Certifying the spin gap of the dication of [12]annulene in the Hubbard model

The neutral parent is C₁₂H₁₂, with the SMILES C1=CC=CC=CC=CC=CC=C1. Its 12 carbons, numbered in that order, have one π orbital each, and the 12 bonds are 1–2–…–12 and 1–12. The Hamiltonian is H = −t Σ hᵢⱼ + U Σ nᵢ↑nᵢ↓, where hᵢⱼ = Σσ (c†ᵢσ cⱼσ + h.c.) hops along a bond. Here t = 1 and U = 6, so energies are in units of t.

For 10 π electrons in this finite lattice model, E(S) is the lowest energy with total spin S. Which spin lies lowest, and by how much?

Bounds are rounded outwards (lower ones down, upper ones up). Gaps and ratios come from the rounded numbers.

The Hückel levels are ±2, ±1.732 (twice), ±1 (twice) and 0 (twice), so 10 free electrons close a shell below a gap of 1.000. The table has the first four of the six possible spins.

S | multiplets | free electrons | E(S) ≤ (Lanczos vector)
0 | 169,884 | −14.93 | −7.894
1 | 283,140 | −13.93 | −7.387
2 | 141,570 | −12.93 | −7.043
3 | 30,030 | −10.20 | −5.923

The trial states suggest Δ = E(1) − E(0) ≈ 0.507, but a positive lower bound on Δ needs a lower bound on E(1) above −7.894. We minimize ⟨H⟩ over moments for which ⟨A†B⟩ is a positive semidefinite matrix, and verify the dual solution in interval arithmetic. The sector enters as ⟨A†Z⟩ = 0 for Z = Σnᵢ − 10 and the total Sᶻ − S and S⁺, which annihilate a multiplet's top state. Moments are averaged over the 24 permutations of the atoms that preserve H. Rung 0 draws A and B from 1, cᵢσ, nᵢ, nᵢ↑nᵢ↓, cᵢ↑cᵢ↓ and the spins Sᵢ, and each later rung adds a family, all together with adjoints, spin-rotated images and i ↔ j.

rung | added | moments | seconds | E(0) ≥ | E(1) ≥ | Δ ≥ | Δ ≤
0 | – | 38 and 63 | 0.3 | −14.929 | −13.929 | −6.035 | 7.542
1 | nᵢ↓cᵢ↑ on the 12 atoms | 50 and 87 | 0.3 | −9.717 | −9.502 | −1.608 | 2.330
2 | Sᶻᵢcⱼ↑ + S⁻ᵢcⱼ↓ on the 12 bonds | 87 and 162 | 0.6 | −8.699 | −8.443 | −0.549 | 1.312
3 | Sᶻᵢcₖ↑ + S⁻ᵢcₖ↓ on the 12 pairs i, k two bonds apart | 143 and 281 | 1.8 | −8.544 | −8.332 | −0.438 | 1.157
4 | S⁺ᵢcⱼ↓ on the 12 bonds | 155 and 446 | 5.2 | −8.544 | −8.277 | −0.383 | 1.157
5 | c†c and cc on all 66 pairs (the D, Q and G conditions) | 418 and 1107 | 53 | −8.471 | −8.149 | −0.255 | 1.084
6 | nᵢcⱼ↑ on the 12 bonds | 480 and 1268 | 64 | −8.398 | −8.093 | −0.199 | 1.011
7 | three-site density matrices, ρ ⪰ 0 on the 12 connected triples | 505 and 1318 | 65 | −8.287 | −7.980 | −0.086 | 0.900

No rung proves Δ > 0: the last leaves 0.593 between the bounds on E(1), which is 1.2 times the expected gap. The differences of each rung's two lower bounds, 0.215, 0.256, 0.212, 0.267, 0.322, 0.305 and 0.307 from rung 1 on, are only estimates. At rung 7, a rotation-invariant mixture with only ⟨S²⟩ ≥ 2 has 505 moments and gives E(1) ≥ −8.279, a loss of 0.299. Keeping Sᶻ = 1 but dropping the condition on S⁺ gives −7.981, a loss of 0.001.

Some uncertified moments at rung 7, beside the symmetry-averaged trial states', are:

moment | S = 0, optimum | S = 0, trial | S = 1, optimum | S = 1, trial
⟨Sᶻ₁⟩ | 0.000 | 0.000 | 0.083 | 0.083
⟨h₁₂⟩ | 0.942 | 0.923 | 0.891 | 0.854
electrons per orbital at −2.000 | 1.760 | 1.744 | 1.736 | 1.727
electrons per orbital at −1.732 | 1.728 | 1.719 | 1.705 | 1.697
electrons per orbital at −1.000 | 1.576 | 1.617 | 1.355 | 1.301
electrons per orbital at 0.000 | 0.395 | 0.257 | 0.616 | 0.571

For other values of U the first rungs give these lower bounds on Δ.

U | E(0) ≤ | E(1) ≤ | difference | rung 1 | rung 2 | rung 3 | rung 4 | rung 5 | rung 6 | rung 7
1 | −13.027 | −12.110 | 0.917 | 0.426 | 0.632 | 0.664 | 0.673 | 0.857 | 0.858 | 0.867
2 | −11.471 | −10.646 | 0.825 | −0.130 | 0.296 | 0.351 | 0.370 | 0.620 | 0.623 | 0.646
4 | −9.253 | −8.611 | 0.642 | −1.031 | −0.231 | −0.147 | −0.108 | 0.098 | 0.118 | 0.174
8 | −7.039 | −6.617 | 0.422 | −1.960 | −0.733 | −0.587 | −0.521 | −0.441 | −0.339 | −0.181
16 | −5.540 | −5.304 | 0.236 | −2.527 | −1.030 | −0.784 | −0.733 | −0.703 | −0.447 | −0.205